Certified bond orders and charges of a C₁₂H₁₀ dication with one square and one pentagon in the Hubbard model

The neutral parent is C₁₂H₁₀, with the SMILES [CH2]C1=CC(C2=CC(=C)C([CH2])=C2)=C1. Its 12 carbons, numbered in that order, have one π orbital each, and the 13 bonds are 1–2–…–8, 9–10, 2–12, 4–12, 5–11, 7–9 and 9–11. The Hamiltonian is H = −t Σ hᵢⱼ + U Σ nᵢ↑nᵢ↓, where hᵢⱼ = Σσ (c†ᵢσ cⱼσ + h.c.) hops along a bond. Here t = 1 and U = 3, so energies are in units of t.

Consider the lowest state of this finite lattice model with 10 π electrons and total spin S = Sᶻ = 0, or the equal mixture if there are several. We bound its expectation values of 12 local operators X, such as h₁₂, n₁, n₃↑n₃↓ and S₁·S₂. A bond's order is ⟨hᵢⱼ⟩/2.

Bounds are rounded outwards (lower ones down, upper ones up, after a tiny safety margin that can shift even round values). Ratios and percentages come from the printed numbers.

The Hückel levels are −2.414, −2.078, −1.232, −1, −0.502, 0 (twice), 0.414, 0.790, 1.694, 2 and 2.328, so 10 free electrons close a shell below a gap of 0.502. A Lanczos vector of spin 0 over 627,264 determinants shows that the lowest singlet has ⟨H⟩ ≤ −9.7363, against −8.5582 for the best determinant found, a correlation energy of 1.1781. So that singlet's ⟨X⟩ lies between the least and greatest values over all moments that obey its ceiling on ⟨H⟩, make ⟨A†B⟩ a positive semidefinite matrix, and have ⟨A†Z⟩ = 0 for Z = Σnᵢ − 10 and the total Sᶻ and S⁺. They are also invariant under spin rotations and the four permutations of the atoms that preserve H. A and B run over 1, cᵢσ, nᵢ, nᵢ↑nᵢ↓, cᵢ↑cᵢ↓ and the spins Sᵢ and the families below, together with adjoints, spin-rotated images and i ↔ j.

level | added | moments | ⟨H⟩ ≥ | room under the ceiling | room/correlation energy | seconds for all X
1 | nᵢ↓cᵢ↑ on the 12 atoms | 358 | −10.9147 | 1.1784 | 100% | 4.5
2 | Sᶻᵢcⱼ↑ + S⁻ᵢcⱼ↓ on the 13 bonds | 715 | −10.2959 | 0.5596 | 48% | 16
3 | Sᶻᵢcₖ↑ + S⁻ᵢcₖ↓ on the 17 pairs i, k two bonds apart; c†ᵢσ cⱼσ′ and cᵢσ cⱼσ′ on the 13 bonds | 1805 | −10.0743 | 0.3380 | 29% | 130
4 | stationarity conditions, ⟨[H, A†B]⟩ = 0, true of any eigenstate, for A and B of the form cᵢ↑ or nᵢ↓cᵢ↑ | 1883 | −10.0663 | 0.3300 | 28% | 150

Each end of each interval on ⟨X⟩ has its own verified certificate.

X | free electrons | level 1 | level 2 | level 3 | level 4 | symmetry-averaged trial state
h₁₂ | 1.669 | [−0.40, 1.98] | [0.11, 1.87] | [0.457, 1.794] | [0.573, 1.570] | 1.371
h₂₃ | 0.763 | [−0.11, 1.37] | [0.23, 1.26] | [0.320, 1.170] | [0.455, 1.050] | 0.710
h₃₄ | 1.113 | [0.04, 1.41] | [0.31, 1.30] | [0.453, 1.247] | [0.556, 1.156] | 0.995
h₄₅ | 0.817 | [−0.57, 1.78] | [−0.06, 1.61] | [0.151, 1.468] | [0.312, 1.288] | 0.762
h₇₉ | 0.713 | [−0.64, 1.69] | [−0.21, 1.47] | [0.007, 1.302] | [0.234, 1.083] | 0.661
h₁₂ − h₇₉ | 0.956 | [−1.37, 2.17] | [−0.84, 1.66] | [−0.442, 1.439] | [−0.198, 1.130] | 0.710
n₁ | 1.005 | [0.00, 1.49] | [0.20, 1.31] | [0.389, 1.231] | [0.506, 1.078] | 0.964
n₃ | 0.502 | [0.23, 1.25] | [0.34, 1.12] | [0.407, 1.071] | [0.480, 1.003] | 0.607
n₂↑n₂↓ | 0.249 | [−0.01, 0.52] | [−0.01, 0.37] | [0.003, 0.310] | [0.030, 0.201] | 0.131
n₃↑n₃↓ | 0.063 | [−0.01, 0.28] | [−0.001, 0.189] | [0.000, 0.164] | [0.010, 0.131] | 0.028
S₁·S₂ | −0.261 | [−0.74, 0.74] | [−0.66, 0.17] | [−0.613, 0.063] | [−0.526, 0.039] | −0.419
S₇·S₉ | −0.048 | [−0.69, 0.69] | [−0.46, 0.16] | [−0.341, 0.115] | [−0.311, 0.105] | −0.064

No level proves that bond 1–2 has a higher order than 7–9, that the interaction lowers ⟨n₃↑n₃↓⟩, that the interaction lowers ⟨S₁·S₂⟩, that atom 1 has a positive π charge or that atom 3 has a positive π charge, as in the trial state. Subtracting level 4's intervals of h₁₂ and h₇₉ would give [−0.510, 1.336], 1.39 times as wide as bounding the difference itself. Stationarity narrows the intervals by 9% for S₇·S₉ up to 44% for n₂↑n₂↓.

A worse trial state raises the ceiling. At level 3 the interval for h₇₉ then grows like this:

ceiling raised by | room | interval | width/√room
0 | 0.3380 | [0.007, 1.302] | 2.2
0.3 | 0.6380 | [−0.265, 1.498] | 2.2
1 | 1.3380 | [−0.711, 1.769] | 2.1
5 | 5.3380 | [−1.872, 2.001] | 1.7

From the first row to the third, the width goes as the room to the power 0.47, near the ½ expected if the least energy at fixed ⟨X⟩ is quadratic in ⟨X⟩.